Four estimates tested against bounds for the spin-1/2 XXZ model on a graph of eight sites and 14 bonds

The bonds ⟨ij⟩ are 1–2, 1–3, 2–3, 2–4, 2–5, 2–6, 3–5, 3–6, 3–7, 4–6, 5–6, 5–7, 5–8, 6–8. H = Σ J [Δ SᵢᶻSⱼᶻ − SᵢˣSⱼˣ − SᵢʸSⱼʸ], in the sector whose total Sᶻ is N below its maximum. On which side of the lowest eigenvalue E₀ do the usual estimates from three moments of a state φ fall?
  (a) N = 4; J = 4; Δ = 0; φ is spread over all configurations
  (b) N = 4; J = 4; Δ = 1; φ is spread over all configurations

Bounds are rounded outwards (lower ones down, upper ones up), while estimates and Ritz values are rounded to the nearest. Percentages come from the rounded numbers as printed.

(a) No off-diagonal element is positive, so by Perron–Frobenius some ground state is nonnegative and has every symmetry. Up to the site permutations (1 4 8 7)(2 6 5 3) and (1 4)(3 6)(7 8), and flipping all spins, the amplitudes (with their weights) are ψ₁ on ↓↓↓↓↑↑↑↑ (8), ψ₂ on ↓↓↓↑↓↑↑↑ (16), ψ₃ on ↓↓↓↑↑↑↑↓ (8), ψ₄ on ↓↓↑↓↓↑↑↑ (8), ψ₅ on ↓↓↑↑↓↓↑↑ (16), ψ₆ on ↓↓↑↑↓↑↑↓ (4), ψ₇ on ↓↓↑↑↑↓↓↑ (8), ψ₈ on ↓↑↑↓↑↑↓↓ (2). The weight w counts the configurations that share an amplitude. H is symmetric for the squared norm Σ wψ², and ⟨H⟩ = Σ wψ(Hψ)/Σ wψ². On the amplitudes, H acts as
  (Hψ)₁ = −2ψ₁ − 4ψ₂ − 4ψ₄ − 2ψ₇
  (Hψ)₂ = −2ψ₁ − 2ψ₂ − 2ψ₃ − 2ψ₄ − 4ψ₅ − 2ψ₇
  (Hψ)₃ = −4ψ₂ − 4ψ₃ − 4ψ₅ − 4ψ₆
  (Hψ)₄ = −4ψ₁ − 4ψ₂ − 4ψ₅ − 4ψ₇
  (Hψ)₅ = −4ψ₂ − 2ψ₃ − 2ψ₄ − 2ψ₅ − 2ψ₆ − 4ψ₇ − 2ψ₈
  (Hψ)₆ = −8ψ₃ − 8ψ₅
  (Hψ)₇ = −2ψ₁ − 4ψ₂ − 4ψ₄ − 8ψ₅ − 2ψ₇
  (Hψ)₈ = −16ψ₅

φ = (1, 1, 1, 1, 1, 1, 1, 1) has Hφ = (−12, −14, −16, −16, −18, −16, −20, −16) and H²φ = (184, 228, 256, 256, 300, 272, 328, 288). Its means of H, H² and H³ are −1120/70, 18304/70, −299776/70, so its energy is η = −16, with variance σ² = 192/35 and third central moment κ = 384/5. In the span of φ and Hφ, the Ritz values are η + y ± √(y² + σ²) with y = κ/(2σ²), here −9 ± √(49 + 192/35) ≈ −16.381, −1.619, and φ's squared overlap with the lower state is p = [1 + y/√(y² + σ²)]/2 ≈ 0.974.

For any positive ψ, the lowest level is a weighted average of the entry-by-entry ratios Hψ/ψ, as the overlap of ψ with that nonnegative ground state shows. So the least ratio is a lower bound (Barta), while ⟨H⟩ is an upper bound. ψ = (32, 40, 46, 45, 54, 49, 58, 53) gives Hψ = (−520, −658, −756, −736, −886, −800, −952, −864), with ratios of about −16.25, −16.45, −16.43, −16.36, −16.41, −16.33, −16.41, −16.30. The least gives E₀ ≥ −16.45, and ⟨H⟩ = (−133120 − 421120 − 278208 − 264960 − 765504 − 156800 − 441728 − 91584)/(8192 + 25600 + 16928 + 16200 + 46656 + 9604 + 26912 + 5618) ≤ −16.3960.

Hence −16.45 ≤ E₀ ≤ −16.3960, a gap of 0.33% of the trial energy's depth below the best unsymmetrized configuration (at 0). Numerically (uncertified) E₀ ≈ −16.3962, so the lower bound has over 99% of the slack.

Set against that enclosure, the estimates from φ (with the Ritz values and p unrounded) are
  Weinstein, η − σ: −18.342, below E₀
  Temple, η − σ²/(β − η) with the upper Ritz value for β: −16.381, above E₀
  Davidson, which multiplies the lower Ritz value's gain on η by 2 − p: −16.391, above E₀
  connected moments, η − σ⁴/κ: −16.392, above E₀
Temple's formula has returned the lower Ritz value, an upper bound: it needs a β that is at most the second level.

(b) Now
  (Hψ)₁ = −4ψ₂ − 4ψ₄ − 2ψ₇
  (Hψ)₂ = −2ψ₁ − 2ψ₂ − 2ψ₃ − 2ψ₄ − 4ψ₅ − 2ψ₇
  (Hψ)₃ = −4ψ₂ − 6ψ₃ − 4ψ₅ − 4ψ₆
  (Hψ)₄ = −4ψ₁ − 4ψ₂ − 2ψ₄ − 4ψ₅ − 4ψ₇
  (Hψ)₅ = −4ψ₂ − 2ψ₃ − 2ψ₄ − 6ψ₅ − 2ψ₆ − 4ψ₇ − 2ψ₈
  (Hψ)₆ = −8ψ₃ − 8ψ₅ − 2ψ₆
  (Hψ)₇ = −2ψ₁ − 4ψ₂ − 4ψ₄ − 8ψ₅ − 8ψ₇
  (Hψ)₈ = −16ψ₅ − 2ψ₈

φ = (1, 1, 1, 1, 1, 1, 1, 1) has Hφ = (−10, −14, −18, −18, −22, −18, −26, −18) and H²φ = (180, 260, 324, 324, 436, 356, 532, 388). Its means of H, H² and H³ are −1260/70, 24216/70, −469680/70, so η = −18, with σ² = 768/35 and κ = 1536/5. The Ritz values are −11 ± √(49 + 768/35) ≈ −19.423, −2.577, and p ≈ 0.916.

ψ = (18, 26, 32, 33, 45, 36, 55, 42) gives Hψ = (−346, −508, −620, −642, −880, −688, −1072, −804), with ratios of about −19.22, −19.54, −19.375, −19.45, −19.56, −19.11, −19.49, −19.14. The least gives E₀ ≥ −176/9 ≥ −19.5556, and ⟨H⟩ = (−49824 − 211328 − 158720 − 169488 − 633600 − 99072 − 471680 − 67536)/(2592 + 10816 + 8192 + 8712 + 32400 + 5184 + 24200 + 3528) ≤ −19.4642.

Hence −19.5556 ≤ E₀ ≤ −19.4642, a gap of 0.68% of the trial energy's depth below the best unsymmetrized configuration (at −6). Numerically E₀ ≈ −19.4652, so the lower bound has 99% of the slack.

Set against that enclosure, the estimates from φ (with the Ritz values and p unrounded) are
  Weinstein: −22.684, below E₀
  Temple: −19.423, above E₀
  Davidson: −19.543, undecided
  connected moments: −19.567, below E₀